Proving the ground-state spin of a C₈H₈ hydrocarbon with one triangle as a site energy varies

The molecule is C₈H₈, with the SMILES C=CC(C=C)=C1C=C1. Its eight carbons, numbered in that order, have one π orbital each, and the eight bonds are 1–2–3–4–5, 6–7–8, 3–6 and 6–8. The Hamiltonian is H = −t Σ hᵢⱼ + U Σ nᵢ↑nᵢ↓, where hᵢⱼ = Σσ (c†ᵢσ cⱼσ + h.c.) hops along a bond. Here t = 1 and U = 4, so energies are in units of t.

Let H(λ) be this Hamiltonian with the energy of atoms 7 and 8 lowered by λ. E(S) is the finite model's lowest energy with eight electrons and total spin S. Which spin is lowest at each point of 0.5 ≤ λ ≤ 6?

Lower bounds are rounded down, intervals where the spin is proved are rounded inwards, and those that contain a crossing outwards. Percentages come from the printed intervals.

Values on a grid prove nothing in between, but each E is a minimum of functions linear in λ, and so is concave. It therefore lies above the chord through any two lower bounds, between their points, and below the straight line ⟨H(λ)⟩ of any one trial state, whose slope is that state's occupation of the shifted sites, with a minus sign. The lower bounds below come from verified Cholesky factorizations (the numbers of multiplets are 1764 for S = 0 and 2352 for S = 1; 40 s in all), and the lines from the lowest state at each point, rounded upwards.

λ | E(0) ≥ | line above E(0) | E(1) ≥ | line above E(1) | other spins ≥
0.5 | −5.3410 | −4.3814 − 1.919λ | −5.0814 | −4.0098 − 2.1429λ | −4.1559
1.47 | −7.2226 | −4.3434 − 1.9586λ | −7.2224 | −3.8701 − 2.2804λ | −6.2925
1.5 | −7.2814 | −4.3417 − 1.9597λ | −7.2909 | −3.8624 − 2.2855λ | −6.3608
2 | −8.3219 | −3.5322 − 2.3947λ | −8.4565 | −3.6978 − 2.3793λ | −7.5242
3 | −10.8241 | −2.9922 − 2.6105λ | −10.9416 | −3.1657 − 2.5919λ | −10.0038
4 | −13.5287 | −2.3869 − 2.7854λ | −13.6267 | −2.564 − 2.7656λ | −12.7463
4.15 | −14.0139 | 0.8715 − 3.5868λ | −14.0430 | −2.4858 − 2.7848λ | −13.1772
4.5 | −15.2808 | 1.1453 − 3.6502λ | −15.0246 | −2.3208 − 2.823λ | −14.1886
6 | −20.8997 | 2.0215 − 3.8201λ | −20.6731 | 2.5218 − 3.8658λ | −19.3114

The lines above E(0) from λ = 4.5 and 6 meet at λ ≈ 5.15715, at a height of −17.6793. The nearest rival chord, under E(1), is at −17.4992 there and clears both ends too, so S = 0 on that whole interval. Between λ = 0.5 and 1.47, the chord under E(1) minus the line −4.3814 − 1.919λ above E(0) goes from 0.2595 to −0.02007, which gives S = 0 from 0.5 up to 1.400. Between λ = 4.15 and 4.5, the chord under E(0) minus the line −2.4858 − 2.7848λ above E(1) goes from 0.02882 to −0.2634, which gives S = 1 from 4.15 up to 4.1845. The points were chosen one at a time, each near the middle of a long stretch that was still open. Using every interval's chords and the lines from its two ends, they decide this much:

point added | proved | share of the range left open
0.5 and 6 | S = 0 on (0.5, 0.78) and (5.78, 6) | 91%
4 | S = 0 on (0.5, 0.99) and (5.24, 6); S = 1 on (3.78, 4.1) | 71%
2 | S = 0 on (0.5, 1.28) and (5.24, 6); S = 1 on (1.66, 2.6) and (3.4, 4.1) | 42%
4.5 | S = 0 on (0.5, 1.28) and (4.21, 6); S = 1 on (1.66, 2.6) and (3.4, 4.13) | 23%
3 | S = 0 on (0.5, 1.28) and (4.21, 6); S = 1 on (1.66, 4.13) | 8.4%
1.5 | S = 0 on (0.5, 1.461) and (4.201, 6); S = 1 on (1.474, 4.132) | 1.5%
4.15 | S = 0 on (0.5, 1.461) and (4.188, 6); S = 1 on (1.474, 4.184) | 0.31%
1.47 | S = 0 on (0.5, 1.4704) and (4.1875, 6); S = 1 on (1.471, 4.1845) | 0.065%

The singlet and the triplet cross somewhere in 1.4704 ≤ λ ≤ 1.4710. At λ = 1.47 their lines' slopes are −1.9586 and −2.2804, so raising λ favours the triplet. The triplet and the singlet cross somewhere in 4.1845 ≤ λ ≤ 4.1875. At λ = 4.15 their lines' slopes are −2.7848 and −3.5868, so raising λ favours the singlet.